Be₂⁶⁺ at a bond length of 0.35: a two-sided bound from Temple's inequality, with a James–Coolidge function

Electrons 1 and 2 move around two fixed nuclei on the z axis: A, of charge 4, at z = −0.175, and B, of charge 4, at z = 0.175. Electron 1's distances from them are a₁ and b₁, electron 2's are a₂ and b₂, u is the distance between the electrons, and ∇ acts on the coordinates of both. E is the ground-state energy. In atomic units, without the constant Coulomb energy between A and B,
  H = −∇²/2 + V, with V = −4/a₁ − 4/a₂ − 4/b₁ − 4/b₂ + 1/u.
The task is to bound E from both sides, without a basis set. Proved bounds are rounded outwards at each step, starting from unrounded values, and the window comes from the printed bounds.

Use the prolate spheroidal coordinates λ₁ = (a₁ + b₁)/0.35 and μ₁ = (a₁ − b₁)/0.35, let p₁ = λ₁² − μ₁², and likewise for electron 2, so that V = 1/u − 320λ₁/(7p₁) − 320λ₂/(7p₂). The ground state is unique and positive, so it is a function of λ₁, μ₁, λ₂, μ₂ and u that is symmetric in 1 and 2, and even when μ₁ and μ₂ both change sign. With Δ = ∇²,
  |∇λ₁|² = 1600(λ₁² − 1)/(49p₁), |∇μ₁|² = 1600(1 − μ₁²)/(49p₁), |∇u|² = 2, Δλ₁ = 3200λ₁/(49p₁), Δμ₁ = −3200μ₁/(49p₁), Δu = 4/u,
  ∇λ₁·∇u = (λ₁(p₁ − λ₂² − μ₂² + 1600u²/49) + 2λ₂μ₁μ₂)/(2up₁),
  ∇μ₁·∇u = −(μ₁(−p₁ − λ₂² − μ₂² + 1600u²/49) + 2λ₁λ₂μ₂)/(2up₁),
and likewise with 1 and 2 exchanged. The other products of gradients are 0.

Let E₁ be the next level among states of this form. On these states (H − E)(H − E₁) ≥ 0, as no level lies between. For a trial state with mean ⟨H⟩ < E₁ and variance σ² = ⟨H²⟩ − ⟨H⟩², that gives
  ⟨H⟩ − σ²/(E₁ − ⟨H⟩) ≤ E ≤ ⟨H⟩ (Temple's inequality).
E₁ may be replaced by a proved lower bound that is still above ⟨H⟩, but not by a variational estimate, which is too high. So first bound E₁ from below.

Leaving out the repulsion can only lower each level, and leaves sums of two orbital energies. The two orbitals have opposite angular momenta about the axis, and a larger angular momentum costs more. The lowest such state of this form is 1σg², and every other is at least as high as 1σg2σg, 1σu² or 1πu².

To bound the orbital energies from below, let T = (k² − ∇²)/2 for one electron, and let −U be its attraction to the nuclei. By the Birman–Schwinger principle, it has as many levels below −k²/2 as kT⁻¹U has eigenvalues above k. For one nucleus of charge Z, that operator's eigenvalues are Z/n, and its eigenfunctions are the Sturmians of shell n, which are hydrogen-like orbitals that all have the exponent k. Keep the shells n ≤ N on each nucleus, and raise its other eigenvalues to Z/(N + 1). The result is the constant 8/(N + 1) plus an operator of finite rank, whose eigenvalues come from the Sturmians' overlaps, such as (1 + kR) exp(−kR) for two 1s Sturmians a distance R apart. Solving for k, separately for each parity in x, y and z, gives these lower bounds:
  orbital | N = 1 | N = 2 | N = 3
  1σg | −22.12 | −20.95 | −20.72
  2σg | −8.01 | −6.70 | −6.47
  1σu | −12.79 | −10.53 | −10.08
  1πu | −8.01 | −7.40 | −7.33
Those for N = 3 were verified in interval arithmetic. They give −27.19 for 1σg2σg, −20.16 for 1σu² and −14.66 for 1πu², which proves E₁ ≥ −27.19.

Now take ψ = P exp(−S), with P a polynomial and S = α(λ₁ + λ₂). Then
  Hψ = (WP + ∇S·∇P − ΔP/2) exp(−S), with W = V + ΔS/2 − |∇S|²/2.
If every term of P has a factor 1 + u/2 or u², the pole 1/u cancels. The variance is the mean square of Hψ/ψ − ⟨H⟩, the deviation of the local energy. The tables of regions show where that is large, but do not steer the search. Each round screens the unused terms in a fixed list of 42, with rough integrals and exponents. It shortlists the three that look best and, at random, up to three that look poorer, optimizes these more accurately, and keeps whichever gives the least σ². From round 4 on, it also keeps the runner-up, not counting near-ties, if that cuts σ² by a further 12% or so. For each state that is kept, P is optimized again after S is rounded. These rounds are only computed, and the last state is then treated rigorously.

Start with S = 1.1(λ₁ + λ₂) and P = 1 + u/2.
Then ⟨H⟩ ≈ −37.63 and σ² ≈ 40. Temple's correction is about 40/10 ≈ 4.0.

Round 1. Of five regions, which may overlap, these have the largest shares of the variance:
  region | probability | share of σ² | mean deviation there
  u < 0.2 | 10% | 22% | 2
  an electron within 0.1 of a nucleus | 16% | 57% | −6
  μ₁μ₂ < −0.4 | 10% | 21% | −6
With the parameters that minimize σ² for each shortlisted term:
  term | its coefficient | ⟨H⟩ | σ²
  (1 + u/2)(λ₁μ₂² + λ₂μ₁²) | 0.097 | −38.01 | 7.44
  (1 + u/2)(λ₁μ₁² + λ₂μ₂²) | 0.21 | −37.94 | 7.64
  (1 + u/2)(μ₁² + μ₂²) | 0.24 | −38.06 | 1.26
  (1 + u/2)(λ₁³ + λ₂³) | 0.0036 | −37.67 | 38.9
  (1 + u/2)(λ₁² + λ₂²) | 0.037 | −37.68 | 38.5
  u²(λ₁μ₁² + λ₂μ₂²) | 0.38 | −37.67 | 31.9
Keep (1 + u/2)(μ₁² + μ₂²). Rounded, S = 1.03(λ₁ + λ₂) and P = (1 + u/2)(1 + 0.24(μ₁² + μ₂²)).
Then ⟨H⟩ ≈ −38.06 and σ² ≈ 1.3. Temple's correction is about 1.3/11 ≈ 0.12.

Round 2. Of five regions, which may overlap, these have the largest shares of the variance:
  region | probability | share of σ² | mean deviation there
  u < 0.2 | 9% | 27% | −1.2
  an electron within 0.1 of a nucleus | 16% | 33% | 0.1
  μ₁μ₂ > 0.4 | 10% | 24% | −0.7
With the parameters that minimize σ² for each shortlisted term:
  term | its coefficient | ⟨H⟩ | σ²
  u²(λ₁ + λ₂) | −0.039 | −38.072 | 0.868
  (1 + u/2)(λ₁³ + λ₂³) | −0.00099 | −38.062 | 1.15
  u³ | −0.21 | −38.070 | 0.941
  u² | −0.29 | −38.075 | 0.644
  u²(λ₁μ₁² + λ₂μ₂²) | −0.049 | −38.062 | 1.11
  μ₁³μ₂³(1 + u/2) | no gain (meaning under about 1%)
Keep u². Rounded, S = 1.01(λ₁ + λ₂) and P = (1 + u/2)(1 + 0.24(μ₁² + μ₂²)) − 0.3u².
Then ⟨H⟩ ≈ −38.075 and σ² ≈ 0.65. Temple's correction is about 0.65/11 ≈ 0.059.

Round 3. Of five regions, which may overlap, these have the largest shares of the variance:
  region | probability | share of σ² | mean deviation there
  u < 0.2 | 9% | 26% | −0.5
  an electron within 0.1 of a nucleus | 16% | 56% | within ±0.05
  μ₁μ₂ > 0.4 | 11% | 33% | within ±0.05
With the parameters that minimize σ² for each shortlisted term:
  term | its coefficient | ⟨H⟩ | σ²
  (1 + u/2)(λ₁μ₁²μ₂² + λ₂μ₁²μ₂²) | 0.013 | −38.076 | 0.500
  (1 + u/2)(λ₁μ₁³μ₂ + λ₂μ₁μ₂³) | no gain
  (1 + u/2)(μ₁⁴μ₂² + μ₁²μ₂⁴) | 0.025 | −38.076 | 0.396
  μ₁²μ₂²(1 + u/2) | 0.052 | −38.076 | 0.432
  u²(λ₁² + λ₂²) | no gain
  (1 + u/2)(λ₁²μ₂² + λ₂²μ₁²) | −0.0013 | −38.075 | 0.619
Keep (1 + u/2)(μ₁⁴μ₂² + μ₁²μ₂⁴). Rounded, S = 1.01(λ₁ + λ₂) and P = (1 + u/2)(1 + 0.23(μ₁² + μ₂²) + 0.02(μ₁⁴μ₂² + μ₁²μ₂⁴)) − 0.3u².
Then ⟨H⟩ ≈ −38.076 and σ² ≈ 0.41. Temple's correction is about 0.41/11 ≈ 0.037.

Round 4. Of five regions, which may overlap, these have the largest shares of the variance:
  region | probability | share of σ² | mean deviation there
  u < 0.2 | 9% | 21% | −0.4
  an electron within 0.1 of a nucleus | 16% | 43% | −0.1
  μ₁μ₂ > 0.4 | 11% | 24% | 0.1
With the parameters that minimize σ² for each shortlisted term:
  term | its coefficient | ⟨H⟩ | σ²
  u²(λ₁μ₂² + λ₂μ₁²) | −0.014 | −38.076 | 0.345
  μ₁μ₂u² | −0.048 | −38.077 | 0.385
  (1 + u/2)(λ₁²λ₂ + λ₁λ₂²) | no gain
  u³(μ₁² + μ₂²) | −0.053 | −38.076 | 0.357
  u²(μ₁² + μ₂²) | −0.065 | −38.076 | 0.329
Keep u²(μ₁² + μ₂²). Rounded, S = 1.01(λ₁ + λ₂) and P = (1 + u/2)(1 + 0.24(μ₁² + μ₂²) + 0.026(μ₁⁴μ₂² + μ₁²μ₂⁴)) − 0.3u² − 0.06u²(μ₁² + μ₂²).
Then ⟨H⟩ ≈ −38.076 and σ² ≈ 0.34. Temple's correction is about 0.34/11 ≈ 0.031.

Round 5. Of five regions, which may overlap, these have the largest shares of the variance:
  region | probability | share of σ² | mean deviation there
  u < 0.2 | 9% | 20% | −0.2
  an electron within 0.1 of a nucleus | 16% | 38% | 0.2
  μ₁μ₂ > 0.4 | 11% | 20% | 0.3
With the parameters that minimize σ² for each shortlisted term:
  term | its coefficient | ⟨H⟩ | σ²
  μ₁μ₂u² | −0.11 | −38.077 | 0.285
  (1 + u/2)(λ₁μ₁μ₂ + λ₂μ₁μ₂) | −0.0094 | −38.078 | 0.268
  u²(μ₁³μ₂ + μ₁μ₂³) | −0.025 | −38.076 | 0.321
One more, within 2% of the best, is left out of the table.
Keep (1 + u/2)(λ₁μ₁μ₂ + λ₂μ₁μ₂). Rounded, S = 1.006(λ₁ + λ₂) and P = (1 + u/2)(1 + 0.24(μ₁² + μ₂²) + 0.03(μ₁⁴μ₂² + μ₁²μ₂⁴) − 0.009(λ₁μ₁μ₂ + λ₂μ₁μ₂)) − 0.3u² − 0.08u²(μ₁² + μ₂²).
Then ⟨H⟩ ≈ −38.078 and σ² ≈ 0.27. Temple's correction is about 0.27/11 ≈ 0.025.

Round 6. With the parameters that minimize σ² for each shortlisted term:
  term | its coefficient | ⟨H⟩ | σ²
  μ₁²μ₂²(1 + u/2) | no gain
  u⁴ | 0.063 | −38.078 | 0.237
  u²(λ₁μ₂² + λ₂μ₁²) | 0.0086 | −38.078 | 0.264
  u³ | 0.14 | −38.078 | 0.226
  u³(λ₁ + λ₂) | 0.0095 | −38.078 | 0.244
  (1 + u/2)(λ₁μ₁² + λ₂μ₂²) | no gain
Keep u³. Rounded, S = 1.003(λ₁ + λ₂) and P = (1 + u/2)(1 + 0.24(μ₁² + μ₂²) + 0.03(μ₁⁴μ₂² + μ₁²μ₂⁴) − 0.01(λ₁μ₁μ₂ + λ₂μ₁μ₂)) − 0.44u² − 0.09u²(μ₁² + μ₂²) + 0.14u³.
Then ⟨H⟩ ≈ −38.078 and σ² ≈ 0.23. Temple's correction is about 0.23/11 ≈ 0.021.

Round 7. Of five regions, which may overlap, these have the largest shares of the variance:
  region | probability | share of σ² | mean deviation there
  an electron within 0.1 of a nucleus | 16% | 43% | within ±0.05
  an electron over 0.5 from both nuclei | 13% | 22% | 0.2
  μ₁μ₂ > 0.4 | 10% | 18% | within ±0.05
With the parameters that minimize σ² for each shortlisted term:
  term | its coefficient | ⟨H⟩ | σ²
  (1 + u/2)(λ₁²λ₂ + λ₁λ₂²) | −0.00071 | −38.079 | 0.193
  u²(λ₁μ₁μ₂ + λ₂μ₁μ₂) | 0.0060 | −38.078 | 0.223
  λ₁λ₂μ₁μ₂(1 + u/2) | −0.0034 | −38.078 | 0.222
  (1 + u/2)(λ₁³ + λ₂³) | −0.00056 | −38.079 | 0.196
  (1 + u/2)(λ₁² + λ₂²) | −0.0047 | −38.079 | 0.176
Keep (1 + u/2)(λ₁² + λ₂²). Rounded, S = 0.99(λ₁ + λ₂) and P = (1 + u/2)(1 + 0.24(μ₁² + μ₂²) + 0.026(μ₁⁴μ₂² + μ₁²μ₂⁴) − 0.009(λ₁μ₁μ₂ + λ₂μ₁μ₂) − 0.005(λ₁² + λ₂²)) − 0.42u² − 0.12u²(μ₁² + μ₂²) + 0.2u³.
Then ⟨H⟩ ≈ −38.079 and σ² ≈ 0.18. Temple's correction is about 0.18/11 ≈ 0.016.

Round 8. With the parameters that minimize σ² for each shortlisted term:
  term | its coefficient | ⟨H⟩ | σ²
  (1 + u/2)(λ₁μ₂⁴ + λ₂μ₁⁴) | 0.0023 | −38.080 | 0.161
  (1 + u/2)(λ₁μ₁³μ₂ + λ₂μ₁μ₂³) | no gain
  (1 + u/2)(μ₁⁴ + μ₂⁴) | 0.0074 | −38.079 | 0.149
  (1 + u/2)(λ₁μ₁⁴ + λ₂μ₂⁴) | 0.0050 | −38.079 | 0.157
Keep (1 + u/2)(μ₁⁴ + μ₂⁴). Rounded, S = 0.99(λ₁ + λ₂) and P = (1 + u/2)(1 + 0.23(μ₁² + μ₂²) + 0.023(μ₁⁴μ₂² + μ₁²μ₂⁴) − 0.009(λ₁μ₁μ₂ + λ₂μ₁μ₂) − 0.0051(λ₁² + λ₂²) + 0.008(μ₁⁴ + μ₂⁴)) − 0.42u² − 0.12u²(μ₁² + μ₂²) + 0.2u³.
Then ⟨H⟩ ≈ −38.079 and σ² ≈ 0.15. Temple's correction is about 0.15/11 ≈ 0.014.

Round 9. Of five regions, which may overlap, these have the largest shares of the variance:
  region | probability | share of σ² | mean deviation there
  an electron within 0.1 of a nucleus | 16% | 35% | −0.1
  an electron over 0.5 from both nuclei | 13% | 25% | −0.1
  μ₁μ₂ > 0.4 | 10% | 22% | within ±0.05
With the parameters that minimize σ² for each shortlisted term:
  term | its coefficient | ⟨H⟩ | σ²
  (1 + u/2)(λ₁²μ₁μ₂ + λ₂²μ₁μ₂) | 0.0030 | −38.080 | 0.136
  (1 + u/2)(λ₁³ + λ₂³) | 0.00088 | −38.080 | 0.137
  λ₁λ₂μ₁μ₂(1 + u/2) | no gain
  (1 + u/2)(λ₁μ₂⁴ + λ₂μ₁⁴) | no gain
  μ₁²μ₂²(1 + u/2) | 0.037 | −38.080 | 0.131
Keep μ₁²μ₂²(1 + u/2). Rounded, S = 0.99(λ₁ + λ₂) and P = (1 + u/2)(1 + 0.224(μ₁² + μ₂²) + 0.007(μ₁⁴μ₂² + μ₁²μ₂⁴) − 0.009(λ₁μ₁μ₂ + λ₂μ₁μ₂) − 0.005(λ₁² + λ₂²) + 0.012(μ₁⁴ + μ₂⁴) + 0.04μ₁²μ₂²) − 0.4u² − 0.12u²(μ₁² + μ₂²) + 0.19u³.
Then ⟨H⟩ ≈ −38.079 and σ² ≈ 0.13. Temple's correction is about 0.13/11 ≈ 0.012.

Round 10. With the parameters that minimize σ² for each shortlisted term:
  term | its coefficient | ⟨H⟩ | σ²
  u³(λ₁ + λ₂) | no gain
  (1 + u/2)(λ₁³ + λ₂³) | 0.00090 | −38.080 | 0.118
Two more, within 2% of the best, are left out of the table.
Keep (1 + u/2)(λ₁³ + λ₂³). Rounded, S = 0.98(λ₁ + λ₂) and P = (1 + u/2)(1 + 0.22(μ₁² + μ₂²) + 0.007(μ₁⁴μ₂² + μ₁²μ₂⁴) − 0.009(λ₁μ₁μ₂ + λ₂μ₁μ₂) − 0.011(λ₁² + λ₂²) + 0.012(μ₁⁴ + μ₂⁴) + 0.04μ₁²μ₂² + 0.001(λ₁³ + λ₂³)) − 0.38u² − 0.13u²(μ₁² + μ₂²) + 0.18u³.
Then ⟨H⟩ ≈ −38.080 and σ² ≈ 0.12. Temple's correction is about 0.12/11 ≈ 0.011.

Round 11. Of five regions, which may overlap, these have the largest shares of the variance:
  region | probability | share of σ² | mean deviation there
  an electron within 0.1 of a nucleus | 16% | 31% | −0.08
  an electron over 0.5 from both nuclei | 13% | 26% | −0.09
  μ₁μ₂ > 0.4 | 10% | 25% | 0.2
With the parameters that minimize σ² for each shortlisted term:
  term | its coefficient | ⟨H⟩ | σ²
  (1 + u/2)(λ₁μ₂⁴ + λ₂μ₁⁴) | −0.0015 | −38.080 | 0.116
  u²(λ₁² + λ₂²) | −0.0017 | −38.080 | 0.116
  (1 + u/2)(λ₁²μ₁μ₂ + λ₂²μ₁μ₂) | 0.0026 | −38.080 | 0.107
  (1 + u/2)(λ₁ + λ₂) | 0.042 | −38.080 | 0.102
  u²(λ₁μ₁μ₂ + λ₂μ₁μ₂) | 0.012 | −38.080 | 0.107
  μ₁³μ₂³(1 + u/2) | no gain
Keep (1 + u/2)(λ₁ + λ₂). Rounded, S = λ₁ + λ₂ and P = (1 + u/2)(1 + 0.237(μ₁² + μ₂²) + 0.007(μ₁⁴μ₂² + μ₁²μ₂⁴) − 0.01(λ₁μ₁μ₂ + λ₂μ₁μ₂) − 0.017(λ₁² + λ₂²) + 0.013(μ₁⁴ + μ₂⁴) + 0.04μ₁²μ₂² + 0.0016(λ₁³ + λ₂³) + 0.035(λ₁ + λ₂)) − 0.42u² − 0.11u²(μ₁² + μ₂²) + 0.17u³.
Then ⟨H⟩ ≈ −38.080 and σ² ≈ 0.10. Temple's correction is about 0.10/11 ≈ 0.0091.

Round 12. With the parameters that minimize σ² for each shortlisted term:
  term | its coefficient | ⟨H⟩ | σ²
  u³(μ₁² + μ₂²) | 0.030 | −38.080 | 0.100
  (1 + u/2)(λ₁μ₁⁴ + λ₂μ₂⁴) | no gain
  (1 + u/2)(λ₁²λ₂ + λ₁λ₂²) | −0.00062 | −38.080 | 0.0893
  u²(λ₁μ₁² + λ₂μ₂²) | no gain
  λ₁λ₂(1 + u/2) | −0.0051 | −38.080 | 0.0918
  (1 + u/2)(λ₁²μ₁μ₂ + λ₂²μ₁μ₂) | 0.0028 | −38.080 | 0.0918
Keep (1 + u/2)(λ₁²λ₂ + λ₁λ₂²). Rounded, S = 1.01(λ₁ + λ₂) and P = (1 + u/2)(1 + 0.25(μ₁² + μ₂²) + 0.008(μ₁⁴μ₂² + μ₁²μ₂⁴) − 0.01(λ₁μ₁μ₂ + λ₂μ₁μ₂) − 0.017(λ₁² + λ₂²) + 0.013(μ₁⁴ + μ₂⁴) + 0.04μ₁²μ₂² + 0.0016(λ₁³ + λ₂³) + 0.054(λ₁ + λ₂) − 0.0006(λ₁²λ₂ + λ₁λ₂²)) − 0.5u² − 0.1u²(μ₁² + μ₂²) + 0.22u³.
Then ⟨H⟩ ≈ −38.080 and σ² ≈ 0.092. Temple's correction is about 0.092/11 ≈ 0.0084.
One more round still finds a gain, but only 12 rounds were planned, so stop here.

For the last state kept, Neumann's expansion of 1/u reduces the integrals to one dimension, where they were enclosed in interval arithmetic. One term of (Hψ)² has a factor 1/u², which that expansion can't treat. It is the square of a vector's component along the line between the electrons, and where they are close it was bounded by the whole vector's square, which adds a little to the variance. The result is ⟨H⟩ ≈ −38.080342 and σ² ≤ 0.0931. Temple's correction is at most 0.0931/10.8 ≤ 0.00863, which proves −38.08898 ≤ E ≤ −38.08034, a window of 0.0086.